Two strictly correlated electrons in a dot of 7 squares

In the continuous plane, the density ρ is constant on unit squares, listed with their lowest corners: A (2,0) 0.1, B (0,1) 0.2, C (1,1) 0.2, D (2,1) 0.4, E (0,2) 0.3, F (1,2) 0.5, G (2,2) 0.3. Pairs at distance d repel with w = 1/d. V is the least mean repulsion of any plan, a joint distribution of the 2 positions with density ρ.

Bounds on V are rounded outwards (lower ones down, upper ones up). Gaps come from the printed numbers.

With ∫rρ = (3.3, 4) and ∫r²ρ ≈ 15.73, the mean d² of a pair is at most about 2(15.73 − 26.89/2) = 4.57, which would need a fixed centre of mass. As w is falling and convex in d², V ≥ 0.467.

A plan on cell centres becomes a continuous one, with the same distances, when all particles slide together across their cells. This one gives V ≤ 0.609:
probability | cells | d² | repulsion, rounded
0.1 | AF | 5 | 0.447
0.2 | BG | 5 | 0.447
0.2 | CE | 2 | 0.707
0.4 | DF | 2 | 0.707
0.1 | EG | 4 | 0.500

For a lower bound, take any plan and round each coordinate up or down at random, independently and without bias, to a mesh of spacing h. That adds a variance of h²/6 on average, so if w″ ≤ κ the repulsion rises by at most κh²/6 for each pair and axis, or κh²/3 in all. Lowering 1/d to (3c² − d²)/(2c³) for d < c makes κ = 2/c³. Whatever the plan, each cell's weight goes equally to its corners, giving node occupations m. So for any potential u on the nodes, the rounded plan costs at least the mesh bound, Σmu + min(repulsion − Σu), minimized over all their configurations. For h = 1 and c = 2, with an optimal u rounded:
y = 0, x = 2, 3: m = 0.025, 0.025; u = 0.021, 0
y = 1, x = 0, 1, 2, 3: m = 0.05, 0.1, 0.175, 0.125; u = 0.01, 0.135, 0.187, 0.094
y = 2, x = 0, 1, 2, 3: m = 0.125, 0.3, 0.35, 0.175; u = 0.063, 0.23, 0.313, 0.146
y = 3, x = 0, 1, 2, 3: m = 0.075, 0.2, 0.2, 0.075; u = 0.01, 0.136, 0.189, 0.094
Rounded down, Σmu is 0.3437 and the minimum is 0.1232, with particles at (1, 1) and (2, 3).

Finer meshes, with upper bounds from sliding plans across cells of side h (the best of which stands for V in gap/V), give
h | nodes | c | mesh bound | κh²/3, rounded up | V ≥ | V ≤ | gap/V | time
1 | 14 | 2 | 0.466 | 0.084 | 0.382 | 0.609 | 44% | 0.02 s
1/2 | 41 | 1.9 | 0.495 | 0.025 | 0.470 | 0.533 | 12% | 0.02 s
1/3 | 82 | 1.9 | 0.500 | 0.011 | 0.489 | 0.523 | 6.6% | 0.03 s
1/4 | 137 | 1.8 | 0.5068 | 0.0072 | 0.4996 | 0.5192 | 3.8% | 0.06 s
1/6 | 289 | 1.8 | 0.5081 | 0.0032 | 0.5049 | 0.5170 | 2.3% | 0.2 s
1/8 | 497 | 1.8 | 0.5086 | 0.0018 | 0.5068 | 0.5160 | 1.8% | 0.5 s

Averages over the finest plan (uncertified):
one electron in | its partner's position | distance
A, around (2.5, 0.5) | (1.6, 2.4) | 2.1
B, around (0.5, 1.5) | (2.2, 2.4) | 2.0
C, around (1.5, 1.5) | (1.8, 2.8) | 1.8
D, around (2.5, 1.5) | (1.0, 2.6) | 1.9
E, around (0.5, 2.5) | (2.3, 1.8) | 2.0
F, around (1.5, 2.5) | (2.0, 1.2) | 1.9
G, around (2.5, 2.5) | (0.8, 1.8) | 1.9